Cutting a C₂₁H₁₇ anion with three hexagons into fragments: lower bounds in the Hubbard model

The neutral parent is C₂₁H₁₇, with the SMILES [CH](C=C(c1ccccc1)c1ccccc1)c1ccccc1. Its 21 carbons, numbered in that order, have one π orbital each, and the 23 bonds are 1–2–…–9, 10–11–12–13–14–15, 16–17–18–19–20–21, 1–16, 3–10, 4–9, 10–15 and 16–21. The Hamiltonian is H = −t Σ hᵢⱼ + U Σ nᵢ↑nᵢ↓, where hᵢⱼ = Σσ (c†ᵢσ cⱼσ + h.c.) hops along a bond. Here t = 1 and U = 2, so energies are in units of t.

We bound E₀, the lowest energy of this finite lattice model with 22 π electrons, using interacting pieces of at most six atoms.

Bounds are rounded outwards (lower ones down, upper ones up), unless marked “about”. Gaps and percentages come from the printed numbers.

From above, the best determinant found gives −16.820 and a matrix-product state of bond dimension 300 gives E₀ ≤ −18.156, with a hopping energy of −27.0. For a lower bound, put xᵢ = nᵢ − 1 and qᵢ = xᵢ²/2. Since Σxᵢ = 1, the on-site terms equal 2Σqᵢ + 1, and any multiple μ(Σxᵢ − 1) can be subtracted. If H is cut into pieces, E₀ is at least the sum of their lowest eigenvalues, each taken over all electron numbers N and spins S (Anderson's bound).

Start with the stars (an atom and its neighbours). Each term is shared equally among those of the 21 pieces that contain it. Here μ = 0.6, which leaves a constant of 1.6. Like pieces share a row.

piece | how many | N, S | energy ≥
−0.5(h₁₂ + h₂₃) + (2/3)(q₁ + q₂) + 0.5q₃ − 0.2(x₁ + x₂) − 0.15x₃ | 8 | 4, 0 | −1.100
−0.5(h₁,₁₆ + h₁₆,₁₇ + h₁₆,₂₁) + (2/3)(q₁ + q₁₇ + q₂₁) + 0.5q₁₆ − 0.2(x₁ + x₁₇ + x₂₁) − 0.15x₁₆ | 1 | 4, 1 | −1.370
−0.5(h₂₃ + h₃₄ + h₃,₁₀) + (2/3)q₂ + 0.5(q₃ + q₄ + q₁₀) − 0.2x₂ − 0.15(x₃ + x₄ + x₁₀) | 1 | 4, 1 | −1.407
−0.5(h₃₄ + h₄₅ + h₄₉) + 0.5(q₃ + q₄) + (2/3)(q₅ + q₉) − 0.15(x₃ + x₄) − 0.2(x₅ + x₉) | 2 | 4, 1 | −1.389
−0.5(h₅₆ + h₆₇) + (2/3)(q₅ + q₆ + q₇) − 0.2(x₅ + x₆ + x₇) | 9 | 4, 0 | −1.079

So E₀ ≥ 1.6 − 8×1.100 − 1.370 − 1.407 − 2×1.389 − 9×1.079 = −22.466. The pieces' ground states disagree: ⟨h₂₃⟩ is 1.09 in {2, 3, 4, 10} but 1.38 in {1, 2, 3} (the symmetry-averaged trial state has 1.10), and ⟨q₂⟩ is 0.104 in {2, 3, 4, 10} but 0.263 in {1, 2, 16} (the trial state has 0.186). Moving a little of a term to the piece where it contributes the higher energy raises the sum.

The next table tunes the shares, then adds a free-electron piece that spans the whole graph (its minimum is −Σ|one-electron levels|), and then lets overlapping pieces trade terms Sᵢ·Sⱼ, xᵢxⱼ and longer hops that cancel in the sum. Each entry has its own tuned μ. A linking piece is a bond that those rings miss, with its neighbours if that makes at most six.

pieces | how many | atoms in each | equal | tuned | free piece | trades | gap/hopping energy | seconds
bonds | 23 | 2 | −33.74 | −33.67 | −24.04 | −24.04 | 22% | 1.6
stars | 21 | 3–4 | −22.10 | −20.84 | −20.72 | −20.36 | 8.2% | 3.3
connected triples | 29 | 3 | −23.54 | −22.61 | −21.23 | −20.84 | 9.9% | 3.7
hexagons with linking pieces | 8 | 4–6 | −20.37 | −19.17 | −19.11 | −18.76 | 2.2% | 15
connected sets of four | 41 | 4 | −23.79 | −20.31 | −20.23 | −19.31 | 4.3% | 8.6
bonds with all their neighbours | 23 | 4–6 | −22.30 | −20.20 | −20.12 | −19.01 | 3.2% | 16

For the hexagons with linking pieces, the three steps remove 54%, 3% and 16% of the equal shares' gap. Without the free piece, the tuned bonds do worse than simply dropping U, which gives about −28.38.

Here is a whole certificate on the hexagons with linking pieces, with the shares from the column “free piece” rounded. Here μ = 0.75, which leaves a constant of 1.75. Copies are images under the symmetries of H. A piece's slack is its mean in the symmetry-averaged trial state less its bound.

piece | copies | N, S | energy ≥ | slack
−0.11h₁₂ − 0.28h₂₃ − 0.18(h₃₄ + h₃,₁₀) + 0.09q₁ + 0.64q₂ + 0.81q₃ + 0.05(q₄ + q₁₀) − 0.09x₁ − 0.19x₂ − 0.23x₃ − 0.01(x₄ + x₁₀) | 1 | 6, 1 | −0.614 | 0.101
−0.33h₁₂ − 0.16h₁,₁₆ − 0.13h₂₃ + 0.72q₁ + 0.86q₂ + 0.09q₃ + 0.06q₁₆ − 0.19(x₁ + x₂) − 0.05x₃ − 0.04x₁₆ | 1 | 4, 0 | −0.540 | 0.082
−0.25h₁₂ − 0.61h₁,₁₆ − 0.38(h₁₆,₁₇ + h₁₆,₂₁) + 1.19q₁ + 0.32q₂ + 1.27q₁₆ + 0.16(q₁₇ + q₂₁) − 0.4x₁ − 0.22x₂ − 0.19x₁₆ − 0.03(x₁₇ + x₂₁) | 1 | 6, 1 | −1.379 | 0.152
−0.1h₂₃ − 0.32h₃₄ − 0.09h₃,₁₀ − 0.23(h₄₅ + h₄₉) + 0.09q₂ + 0.55q₃ + 0.96q₄ + 0.03(q₅ + q₉) + 0.04q₁₀ − 0.02x₂ − 0.15x₃ − 0.08x₄ − 0.01(x₅ + x₉ + x₁₀) | 2 | 8, 0 | −0.781 | 0.108
−0.57(h₄₅ + h₄₉) − 0.96(h₅₆ + h₈₉) − 0.99(h₆₇ + h₇₈) + 0.95q₄ + 1.97(q₅ + q₉) + 2(q₆ + q₇ + q₈) − 0.6x₄ − 0.73(x₅ + x₉) − 0.75(x₆ + x₇ + x₈) | 2 | 6, 0 | −4.419 | 0.068
−0.52(h₁₆,₁₇ + h₁₆,₂₁) − 0.97(h₁₇,₁₈ + h₂₀,₂₁) − 0.99(h₁₈,₁₉ + h₁₉,₂₀) + 0.67q₁₆ + 1.84(q₁₇ + q₂₁) + 2(q₁₈ + q₁₉ + q₂₀) − 0.49x₁₆ − 0.71(x₁₇ + x₂₁) − 0.74(x₁₈ + x₂₀) − 0.75x₁₉ | 1 | 6, 0 | −4.427 | 0.081
−0.31h₁₂ − 0.23h₁,₁₆ − 0.39h₂₃ − 0.41(h₃₄ + h₃,₁₀) − 0.2(h₄₅ + h₄₉ + h₁₀,₁₁ + h₁₀,₁₅) − 0.04(h₅₆ + h₈₉ + h₁₁,₁₂ + h₁₄,₁₅) − 0.01(h₆₇ + h₇₈ + h₁₂,₁₃ + h₁₃,₁₄ + h₁₈,₁₉ + h₁₉,₂₀) − 0.1(h₁₆,₁₇ + h₁₆,₂₁) − 0.03(h₁₇,₁₈ + h₂₀,₂₁) − 0.07x₁ − 0.11x₂ − 0.17x₃ − 0.05(x₄ + x₁₀) − 0.01(x₅ + x₉ + x₁₁ + x₁₅ + x₁₇ + x₁₈ + x₂₀ + x₂₁) − 0.03x₁₆ | 1 | free | −3.511 | 0.197

So E₀ ≥ 1.75 − 0.614 − 0.540 − 1.379 − 2×0.781 − 2×4.419 − 4.427 − 3.511 = −19.121. The slacks of all copies add up to 0.965, which is this certificate's gap, and 22% of that lies in the piece on {2, 3, 4, 5, 9, 10} and its image. The best entry in the table of all the cuts gives −18.76 ≤ E₀ ≤ −18.156.